Free energy of the spin-½ Heisenberg ferromagnet on the Shastry–Sutherland lattice with two types of bond at T = 6

The infinite Shastry–Sutherland lattice has sites A, B, C and D in each cell (x,y). With a bare letter meaning cell 0, the bonds of type 1 are the translates of A–B, A–B(−1,0), A–C, A–C(0,−1), A–D(−1,−1), B–D, B–D(0,−1), C–D and C–D(−1,0); those of type 2 are the translates of B–C. Each site has Pauli matrices σ = (X, Y, Z), and H is the sum of −σᵢ·σⱼ over bonds of type 1 and −(1/4) σᵢ·σⱼ over bonds of type 2. Bound f = −T ln tr e^(−H/T) per site.

Bounds are rounded outwards (lower ones down, upper ones up). Gaps and their scale Δ come from the printed numbers, and Δ is rounded up.

Cover the lattice with copies of a tile of N sites. The product of their Gibbs states gives Nf ≤ −T ln tr e^(−H_tile/T) + ⟨cut bonds⟩ (Gibbs–Bogoliubov). For a lower bound, put bonds related by H's symmetries in one class, and divide each coupling in the tile by the share of its class that the tiles keep. H is then the mean of that tiling's symmetric images, and as f is concave in H, Nf is at least the scaled tile's free energy.

The tile 1 = D, 2 = C(1,0), 3 = B(0,1), 4 = A(1,1) has these levels.
total spin 0: 3, 7
total spin 1: −1, 3 (×2)
total spin 2: −5
The trace is 5e^(5/6) + 3e^(1/6) + 7e^(−1/2) + e^(−7/6) ≈ 19.606, and the cut bonds average zero, so f ≤ −4.4637. It lacks a class of bond, and so gives no lower bound.

These are the bounds from the tiles found to keep the most squared coupling, with times that leave out that search.
N | bonds kept | f ≥ | f ≤ | time
4 | 5 of 10 | – | −4.4637 | 0.01 s
8 | 12 of 20 | – | −4.5165 | 0.01 s
12 | 20 of 30 | −4.9068 | −4.5320 | 3 s

Now order the sites by y, then x, then letter. Give each a shield, a few earlier sites, and let h be its bonds to earlier sites. By strong subadditivity, f is at least the mean over sites of ⟨h⟩ − T[S(site and shield) − S(shield)]. Each term alone is at least −T ln λmax(R), where R is e^(−h/T) traced over the site.
A has the earlier neighbours B(−1,0), C(0,−1), D(−1,−1), and R has eigenvalues 2.075 (×4), 2.387 (×4). Its shield then grows by D(−1,0), D(0,−1), C(1,−1).
B has the earlier neighbours A, D(0,−1), and R has eigenvalues 2.000, 2.203 (×3). Its shield then grows by C(1,−1), D(−1,0), D(1,−1), C(2,−1).
C has the earlier neighbours B, A, D(−1,0), and R has eigenvalues 2.005 (×2), 2.155 (×2), 2.235 (×4). Its shield then grows by D(−2,0), C(1,−1), D(0,−1).
D has the earlier neighbours C, B, and R has eigenvalues 2.000, 2.203 (×3). Its shield then grows by D(−1,0), C(1,−1), D(0,−1), D(1,−1).
So −(3/2) ln(2.387 × 2.203 × 2.235 × 2.203) gives f ≥ −4.89. The Markov entropy decomposition instead minimizes that mean over density matrices that agree wherever their images under H's symmetries overlap, with shields grown to k sites. Its gap to the best tiling's f ≤ −4.5320 is given relative to Δ = 0.541, the most that the best lower bound lets f lie below −T ln 2.
k | unknown averages | f ≥ | gap/Δ | time
2 | 14 | −4.8089 | 51% | 0.3 s
3 | 24 | −4.7733 | 45% | 0.3 s
4 | 90 | −4.7064 | 32% | 0.6 s
5 | 308 | −4.7008 | 31% | 2 s
6 | 1292 | −4.6994 | 31% | 18 s

These are some uncertified averages in the density matrices that attain those bounds, with a dash where none of them holds the sites.
average | k = 2 | k = 3 | k = 6
⟨XX⟩ on A, B | 0.176 | 0.169 | 0.145
⟨XX⟩ on A, B(−1,0) | 0.186 | 0.173 | 0.155
⟨XX⟩ on A, D(−1,−1) | 0.172 | 0.176 | 0.169
⟨XX⟩ on B, C | 0.128 | 0.117 | 0.081
⟨ZZ⟩ on B(−1,0), C(0,−1) | 0.333 | 0.083 | 0.052
⟨ZZ⟩ on A, D(0,−1) | 0.327 | 0.331 | 0.053
⟨ZZ⟩ on A, C(1,−1) | – | 0.207 | 0.018
⟨ZZ⟩ on B, D(−1,0) | 0.232 | 0.203 | 0.022
⟨ZZ⟩ on D, D(−1,0) | – | 0.077 | 0.034

With translations as the only lattice symmetry, k = 4 gives −4.7441. For comparison, the high-temperature series −T ln 2 − (435/128)T⁻¹ + (97/256)T⁻² + (30593/4096)T⁻³ is no bound. It is set beside the bounds on f here.
T | k = 4 ≥ | tiles ≤ | series
24 | −16.777 | −16.734 | −16.776
12 | −8.598 | −8.512 | −8.594
6 | −4.707 | −4.532 | −4.680
3 | −3.096 | −2.737 | −2.894
3/2 | −2.604 | −2.032 | −0.924